Bounds on the magnetization curve of the spin-1 Heisenberg antiferromagnet on the frustrated bilayer triangular lattice, J = (1/2, 1, 1/2)

Spins 1 sit on the infinite frustrated bilayer triangular lattice. Its 2D cell has two sites (A1, A2), and A1(1,0) is A1 shifted by (1,0) cells. Each cell's 13 bonds form three symmetry classes:
class 1, J₁ = 1/2: A1–A1(1,0), A1–A1(0,1), A1–A1(1,−1), A2–A2(1,0), A2–A2(0,1), A2–A2(1,−1) (in a layer, making separate nets)
class 2, J₂ = 1: A1–A2 (rungs, making dimers)
class 3, J₃ = 1/2: A1–A2(1,0), A1–A2(−1,0), A1–A2(0,1), A1–A2(0,−1), A1–A2(1,−1), A1–A2(−1,1) (diagonals between the layers, making a connected net)
H = Σ J Sᵢ·Sⱼ − h Σ Sᶻᵢ counts each bond once, with ħ = 1. Bound the ground-state energy per site e at every h ≥ 0, and the field h* at which all spins become polarized.

Decimal bounds and ranges are rounded outwards (lower ends down, upper ends up). Gaps come from the rounded bounds.

Let c₁, c₂, c₃ be the mean of ⟨S·S⟩ over each class, and m that of ⟨Sᶻ⟩. Then e = (3/2)c₁ + (1/2)c₂ + (3/2)c₃ − hm. A piece with total spin T has Tᶻ ≤ T, so any rising line under its levels, plotted against T, is an operator inequality in Tᶻ. Averaged over the piece's symmetry copies, it holds for these means in any state. S₁, S₂, … are a piece's spins as listed, and a sum of spins shares its letter with its quantum number.

The bond A1–A1(1,0) has levels −2, −1, 1 at T = 0, 1, 2, so c₁ ≥ max[−2, 2m − 2, 4m − 3].
The bond A1–A2 likewise gives c₂ ≥ max[−2, 2m − 2, 4m − 3].
The bond A1–A2(1,0) likewise gives c₃ ≥ max[−2, 2m − 2, 4m − 3].
(a) On the 6-site simplex {A1, A2, A1(1,0), A1(0,1), A2(1,0), A2(0,1)}, T = S₁+…+S₆ gives (the sum of all pairs' products among S₁, S₂, S₃, S₄, S₅, S₆) = (1/2)T(T+1) − 6. Its lowest level for each T is −6, −5, −3, 0, 4, 9, 15 at T = 0, 1, 2, 3, 4, 5, 6, and Tᶻ averages to 6m. So
  6c₁ + 3c₂ + 6c₃ ≥ max[−6, 6m − 6, 12m − 7, 18m − 9, 24m − 12, 30m − 16, 36m − 21].

Minimizing e under these, with c₁ ≤ 1, c₂ ≤ 1, c₃ ≤ 1 and |m| ≤ 1, gives a broken line:
h | optimal c₁, c₂, c₃ | optimal m | e ≥
0 to 3/2 | 1/2, 1, −2 | 0 | −7/4
3/2 to 3 | 1/3, 1, −5/3 | 1/6 | −3/2 − (1/6)h
3 to 9/2 | 1/3, 1, −4/3 | 1/3 | −1 − (1/3)h
9/2 to 6 | 1/2, 1, −1 | 1/2 | −1/4 − (1/2)h
6 to 15/2 | 1/2, 1, −1/3 | 2/3 | 3/4 − (2/3)h
15/2 to 9 | 2/3, 1, 1/3 | 5/6 | 2 − (5/6)h
above 9 | 1, 1, 1 | 1 | 7/2 − h
As e is concave in h, and its slope is at least −1, only the corners need proof, each by a positive combination of the inequalities. For example:
  h = 0: e = (1/4)(−c₂) + (3/4)(2c₁ + c₂ + 2c₃) ≥ −1/4 − 3/2 = −7/4
  h = 9/2: e = (1/4)(−c₂) + (3/4)(2c₁ + c₂ + 2c₃ − 6m) ≥ −1/4 − 9/4 = −5/2
  h = 9: e = (1/4)(−c₂) + (3/4)(2c₁ + c₂ + 2c₃ − 12m) ≥ −1/4 − 21/4 = −11/2

Trial states give upper bounds. In the cone state the spins have azimuth 0° at A1, 0° at A2, advancing by 120° and 240° per cell along the axes, and one polar angle θ. So e ≤ −sin²θ + (7/2) cos²θ − h cos θ, which is least at cos θ = (1/9)h, up to 1.
State 1 has each class-2 bond at its lowest level with T = Tᶻ = 0: c₁ = 0, c₂ = −2, c₃ = 0 and m = 0, so e ≤ −1.
State 2 has all spins up: c₁ = 1, c₂ = 1, c₃ = 1 and m = 1, so e ≤ 7/2 − h.

The pieces are added one at a time below. Gaps are relative to 1.000, the size of the trial energy at h = 0. The last column is what the inequalities allow once e is at most the trial energy, before that is rounded.
h | e ≥ from bonds | with (a) | e ≤ | gap | m over its saturated value
0 | −7.000 | −1.750 | −1.000 (state 1) | 75% | ≤ 0.34
2 | −7.000 | −1.834 | −1.222 (cone) | 61% | ≤ 0.51
4 | −7.000 | −2.334 | −1.888 (cone) | 45% | 0.05 to 0.68
6 | −7.000 | −3.250 | −3.000 (cone) | 25% | 0.33 to 0.84
8 | −7.500 | −4.667 | −4.555 (cone) | 11% | 0.65 to 0.95

Above h = 9 the lower bound equals the polarized state's energy, so h* ≤ 9. The cone is lower than that state up to h = 9. So h* = 9 exactly.